The saturation field of the extended Hubbard model of poly(butadiynylene vinylidene)

An infinite chain of C6H2 units is modelled by one π orbital on each of the sites A, B, C, D, E, F (carbon). Each cell's bonds, with the far end's cell offset in brackets, are of four types:
  α: A–B, C–D, with t = 3
  β: E–F, with t = 2.6
  γ: B–C, with t = 2.2
  δ: D–E, E–A(1), with t = 2.2
Coordination numbers are 2 for A, B, C and D, 3 for E, and 1 for F.

  H = Σ_bonds [−t T_ij + V q_i q_j] + Σ_sites (U/2) q_i²,

with T_ij = Σ_σ (c†_iσ c_jσ + h.c.) and q_i = n_i − 1. Here V = 2 and U = 6. Energies are in eV. There is n = 1 electron per site. A field adds −ω times the total Sᶻ. What is the least ω = ω_c at which the state with all spins up is a ground state?

Bounds are rounded outwards (lower ones down, upper ones up), and Lanczos's values of Δ up; a tiny safety margin can shift even round values. Percentages come from the printed bounds.

A lower bound on ω_c. The polarized state cannot hop, and is an eigenstate of H with energy 0 per site. If one flipped spin changes H by Δ, a dilute gas of them wins for ω < −Δ. Apply 2 S⁻_A − 2 S⁻_B + 2 S⁻_C − 2 S⁻_D + 2 S⁻_E − S⁻_F, summed over the cells R with phase exp(ikR) at k = π. Lanczos's recursion from this state has the diagonal elements 0, 4, ≈5.9490, ≈5.7010, ≈6.0889 and squared couplings 9686/175, ≈27.519, ≈31.968, ≈23.968. Numbers marked ≈ are rounded from exact fractions, which the later steps use. Two vectors give Δ = 2 − √(4 + 9686/175) ≤ −5.7038, and further ones −6.5914, −6.8157 and −6.8637.
A larger basis has every configuration, up to translation, that H reaches in a few steps from a flip within one site. With 160 of them, the lowest Δ is about −6.575 at k = 0, −6.632 at π/6, −6.718 at π/3, −6.790 at π/2, −6.843 at 2π/3, −6.876 at 5π/6 and −6.886 at π. At k = π the proved bounds are:
steps | configurations | ω_c is at least
1 | 18 | 5.7211
2 | 32 | 6.6318
3 | 46 | 6.8298
4 | 60 | 6.8718
6 | 88 | 6.8854
9 | 132 | 6.8864
Going on to 176 configurations adds nothing at this precision.
The flip can also fall apart. A hole at k = π changes H by at most −2.3031, and a distant down electron at k = 0 by at most −2.3031, so ω_c ≥ 4.6062, which is no better.

An upper bound. Spread the terms of one cell of H − ωSᶻ over equivalent places in a cluster operator h, or in several (I, II, …). The whole is then a positive sum of symmetric copies of these, so if all spins up is lowest in each, it is an exact ground state. The table has the least ω for which this was proved, with each type of term's total shared equally and with the shares optimized. In equal sharing, each of several clusters counts once for every symmetric copy that it has per cell. The equivalent sites are A ~ D and B ~ C. Sites are named by position, so B1 is site B of cell 1.
row | sites | bonds | equal weights | optimized | excess over 6.8864 | seconds
(a) | A0 B0; E0 F0; B0 C0; D0 E0 | 1α; 1β; 1γ; 1δ | 11.042 | 9.585 | 39% | 0.2
(b) | A0 B0 C0; D0 E0 F0 | 1α 1γ; 1β 1δ | 11.539 | 8.632 | 25% | 0.2
(c) | C0 D0 E0 F0; A0 B0 C0 D0 | 1α 1β 1δ; 2α 1γ | 9.891 | 7.847 | 14% | 0.4
(d) | B0 C0 D0 E0; D0 E0 F0 A1 | 1α 1γ 1δ; 1β 2δ | 12.189 | 7.622 | 11% | 0.6
(e) | B0 C0 D0 E0 F0 | 1α 1β 1γ 1δ | 8.940 | 7.539 | 9.5% | 0.3
(f) | A0 B0 C0 D0 E0 F0 | 2α 1β 1γ 1δ | 9.742 | 7.401 | 7.5% | 0.9
(g) | B0 C0 D0 E0 F0 A1 | 1α 1β 1γ 2δ | 12.044 | 7.206 | 4.6% | 1
(h) | B0 C0 D0 E0 F0 A1 B1 | 2α 1β 1γ 2δ | 8.305 | 7.120 | 3.4% | 4

Row (a), with sites numbered from 1 as listed, has bonds α 12 in I, β 12 in II, γ 12 in III and δ 12 in IV. At ω = 9.59, take
  h on I = −6 T_12 + 2.681 q_1² + 3.281 q_2² + 4 q_1 q_2 − 11.064 Sᶻ_1 − 11.064 Sᶻ_2.
  h on II = −2.6 T_12 − 0.42 q_1² + 3 q_2² + 2 q_1 q_2 − 2.577 Sᶻ_1 − 9.59 Sᶻ_2.
  h on III = −2.2 T_12 + 2.719(q_1² + q_2²)/2 + 2 q_1 q_2 − 8.116(Sᶻ_1 + Sᶻ_2)/2.
  h on IV = −4.4 T_12 + 3.319 q_1² + 3.42 q_2² + 4 q_1 q_2 − 8.116 Sᶻ_1 − 7.013 Sᶻ_2.
All spins up has −11.064, −6.0835, −4.058 and −7.5645. With Sᶻ lower by ½, 1, 3/2, … the lowest levels exceed that by about 2.51, 0.005, 13.57, 22.13 on I; 0.001, 0.002, 7.81, 12.17 on II; 1.19, 0.003, 5.25, 8.12 on III; 2.75, 0.005, 10.30, 15.13 on IV. So ω_c ≤ 9.59. The table's 9.585 has a separate certificate, not shown, with less rounded coefficients.

Row (b) has bonds α 12, γ 23 in I and β 23, δ 12 in II. At ω = 8.64, take
  h on I = −6 T_12 − 2.2 T_23 + 2.677 q_1² + 7.119 q_2² − 1.119 q_3² + 4 q_1 q_2 + 2 q_2 q_3 − 8.741 Sᶻ_1 − 13.955 Sᶻ_2 − 3.325 Sᶻ_3.
  h on II = −2.6 T_23 − 4.4 T_12 + 3.323 q_1² + 3 q_2² + 3 q_3² + 2 q_2 q_3 + 4 q_1 q_2 − 8.539 Sᶻ_1 − 8.64 Sᶻ_2 − 8.64 Sᶻ_3.
All spins up has −13.0105 and −12.9095. The levels exceed that by about 0.005, 0.008, 1.33, 4.22, 18.70, 26.02 on I; 2.31, 0.009, 6.35, 8.63, 19.52, 25.82 on II. So ω_c ≤ 8.64. The table's 8.632 has a separate certificate.

Row (f) has bonds α 12 34, β 56, γ 23, δ 45. At ω = 7.41, take
  h = −1.87 T_12 − 4.13 T_34 − 2.6 T_56 − 2.2 T_23 − 4.4 T_45 − 0.193 q_1² + 6.193 q_4² + 1.611 q_2² + 4.389 q_3² + 3 q_5² + 3 q_6² − 1.164 q_1 q_2 + 5.164 q_3 q_4 + 2 q_5 q_6 + 2 q_2 q_3 + 4 q_4 q_5 − 2.275 Sᶻ_1 − 12.545 Sᶻ_4 − 5.592 Sᶻ_2 − 9.228 Sᶻ_3 − 7.41 Sᶻ_5 − 7.41 Sᶻ_6.
All spins up has −22.23. The levels exceed that by about 0.005, 0.01, 0.15, 0.53, 3.27, 5.25, 9.89, 13.22, 19.82, 24.17, 37.58, 44.46. So ω_c ≤ 7.41. The table's 7.401 has a separate certificate.

Row (g) has bonds α 23, β 45, γ 12, δ 34 46. At ω = 7.21, take
  h = −6 T_23 − 2.6 T_45 − 2.2 T_12 − 3.283 T_34 − 1.117 T_46 + 6.475 q_3² − 0.475 q_6² + 0.304 q_1² + 5.696 q_2² + 3 q_4² + 3 q_5² + 4 q_2 q_3 + 2 q_4 q_5 + 2 q_1 q_2 + 3.762 q_3 q_4 + 0.238 q_4 q_6 − 12.892 Sᶻ_3 − 1.528 Sᶻ_6 − 2.856 Sᶻ_1 − 11.564 Sᶻ_2 − 7.21 Sᶻ_4 − 7.21 Sᶻ_5.
All spins up has −21.63. The levels exceed that by about 0.002, 0.004, 0.25, 0.86, 2.39, 3.89, 7.83, 9.82, 16.98, 21.04, 35.86, 43.26. So ω_c ≤ 7.21. The table's 7.206 has a separate certificate.

Row (h) is best, and equal weights reach only 8.305. Result: 6.8864 ≤ ω_c ≤ 7.12 eV. So no larger complex can lie more than 0.2336 per flip below the best of the trial states. The upper bound comes from row (h), by a separate certificate that is not shown.